The order of the low levels of BH₂⁵⁺ (isosceles triangle with apex angle 120°, R = 2 bohr)

Two electrons move in the continuum around fixed nuclei: B and H(2) are each a distance R from H(1), at an angle of 120°, where R = 2. In atomic units Ĥ = h₁ + h₂ + 1/r₁₂, with h = −∇²/2 − 5/r_B − 1/r_H(1) − 1/r_H(2). Energies omit the nuclear repulsion, 1/2 + 5/2 + 5/3.464 ≈ 4.443. The point group is Cs, with B at (0.76, 0, 0), H(1) at (−1.13, −0.65, 0) and H(2) at (−2.65, 0.65, 0). Levels are numbered 1¹A′, 2¹A′, … in each sector. How much of their order can be proved?

Bounds are rounded outwards (lower ones down, upper ones up). Gaps come from the printed numbers.

The states of h below −1.77 are counted by the eigenvalues above 1 of its Birman–Schwinger kernel. Expanding that in 1518 Sturmians, with a bound on the rest, shows that eigenvalue number 16 is at most 0.961, so there are only 15: 11×a′ + 4×a″. Gaussian orbitals |i⟩ approximate those, and 10×a′ + 4×a″ more allow for correlation. Bounds on their residuals prove h ≥ Σ eᵢ|i⟩⟨i| − 1.77(1 − P), where P projects on all 29. These are the main ones used below, with their radius about the centre of charge, their mean inverse distance from each kind of centre (which shows where they sit) and their e:

orbital | √⟨r²⟩ | ⟨1/r_B⟩ | ⟨1/r_H(1)⟩ | ⟨1/r_H(2)⟩ | e
1a′ | 0.829 | 5.00 | 0.50 | 0.29 | −13.291
2a′ | 1.03 | 1.15 | 0.81 | 0.36 | −4.203
3a′ | 1.28 | 1.25 | 0.49 | 0.29 | −3.893
1a″ | 1.28 | 1.26 | 0.49 | 0.29 | −3.889
4a′ | 1.7 | 1.27 | 0.38 | 0.25 | −3.755
5a′ | 1.8 | 0.65 | 1.16 | 0.59 | −2.903

Without repulsion a configuration has its bare energy, the sum of its e. A state with an electron outside P is only known to lie above −13.291 − 1.77 = −15.061, a ceiling on every bound from these orbitals. Bazley's projection restores part of the repulsion: by Cauchy–Schwarz, 1/r₁₂ is at least the operator that is (Q r₁₂ Q)⁻¹ on a set Q of configurations and 0 elsewhere, so that replacement lowers every level. Here Q holds all 841 products, and the true Ĥ in the same space gives upper bounds (13 s). Each gap is relative to the level's distance below the one-electron ion at −13.289.

level | leading configuration (uncertified) | its bare energy | lower | upper | gap
1¹A′ | (1a′)² 98% | −13.291 − 13.291 = −26.582 | −23.807 | −23.600 | 2.0%
1³A′ | 1a′ 2a′ 93% | −13.291 − 4.203 = −17.494 | −16.607 | −16.598 | 0.27%
2¹A′ | 1a′ 2a′ 89% | −13.291 − 4.203 = −17.494 | −16.529 | −16.506 | 0.71%
2³A′ | 1a′ 3a′ 95% | −13.291 − 3.893 = −17.184 | −16.138 | −16.124 | 0.49%
1³A″ | 1a′ 1a″ 96% | −13.291 − 3.889 = −17.180 | −16.130 | −16.115 | 0.53%
3³A′ | 1a′ 4a′ 94% | −13.291 − 3.755 = −17.046 | −16.072 | −16.060 | 0.43%
3¹A′ | 1a′ 3a′ 92% | −13.291 − 3.893 = −17.184 | −16.055 | −16.026 | 1.1%
1¹A″ | 1a′ 1a″ 93% | −13.291 − 3.889 = −17.180 | −16.045 | −16.015 | 1.1%
4¹A′ | 1a′ 4a′ 92% | −13.291 − 3.755 = −17.046 | −15.959 | −15.924 | 1.3%
4³A′ | 1a′ 5a′ 86% | −13.291 − 2.903 = −16.194 | −15.620 | −15.602 | 0.78%
5¹A′ | 1a′ 5a′ 78% | −13.291 − 2.903 = −16.194 | −15.577 | −15.548 | 1.3%

The same calculation puts every other level at −15.245 or above, so exactly 6·1 + 5·3 = 21 states lie lower, counting each level's spin and spatial degeneracy. The proved order is 1¹A′ < 1³A′ < 2¹A′ < {2³A′, 1³A″} < 3³A′ < {3¹A′, 1¹A″} < 4¹A′ < 4³A′ < 5¹A′, with overlapping enclosures in braces. Repulsion puts 3³A′ below 3¹A′, although 1a′ 4a′ starts 0.138 above 1a′ 3a′.

Separate Temple–Lehmann bounds with correlated Gaussians, listed only where they beat Bazley's and at least halve the gap, narrow 1¹A′ to [−23.60941727, −23.60940738], 1³A′ to [−16.60078, −16.59964] and 1³A″ to [−16.11966, −16.11779]. That sharpens the order to 1¹A′ < 1³A′ < 2¹A′ < 2³A′ < 1³A″ < 3³A′ < {3¹A′, 1¹A″} < 4¹A′ < 4³A′ < 5¹A′.

Where one configuration makes up at least half of both a triplet and a singlet of the same symmetry, the best of these enclosures test Hund's rule. The means are those of the pure configuration in each spin:

configuration | levels | ⟨r₁₂⟩ | ⟨1/r₁₂⟩ | singlet − triplet | lower level
1a′ 2a′ | 1³A′, 2¹A′ | 1.24, 1.21 | 0.980, 1.14 | [0.07064, 0.09478] | triplet
1a′ 3a′ | 2³A′, 3¹A′ | 1.07, 1.02 | 1.13, 1.30 | [0.069, 0.112] | triplet
1a′ 1a″ | 1³A″, 1¹A″ | 1.07, 1.01 | 1.14, 1.31 | [0.07279, 0.10466] | triplet
1a′ 4a′ | 3³A′, 4¹A′ | 1.16, 1.12 | 1.03, 1.24 | [0.101, 0.148] | triplet
1a′ 5a′ | 4³A′, 5¹A′ | 2.18, 2.17 | 0.593, 0.652 | [0.025, 0.072] | triplet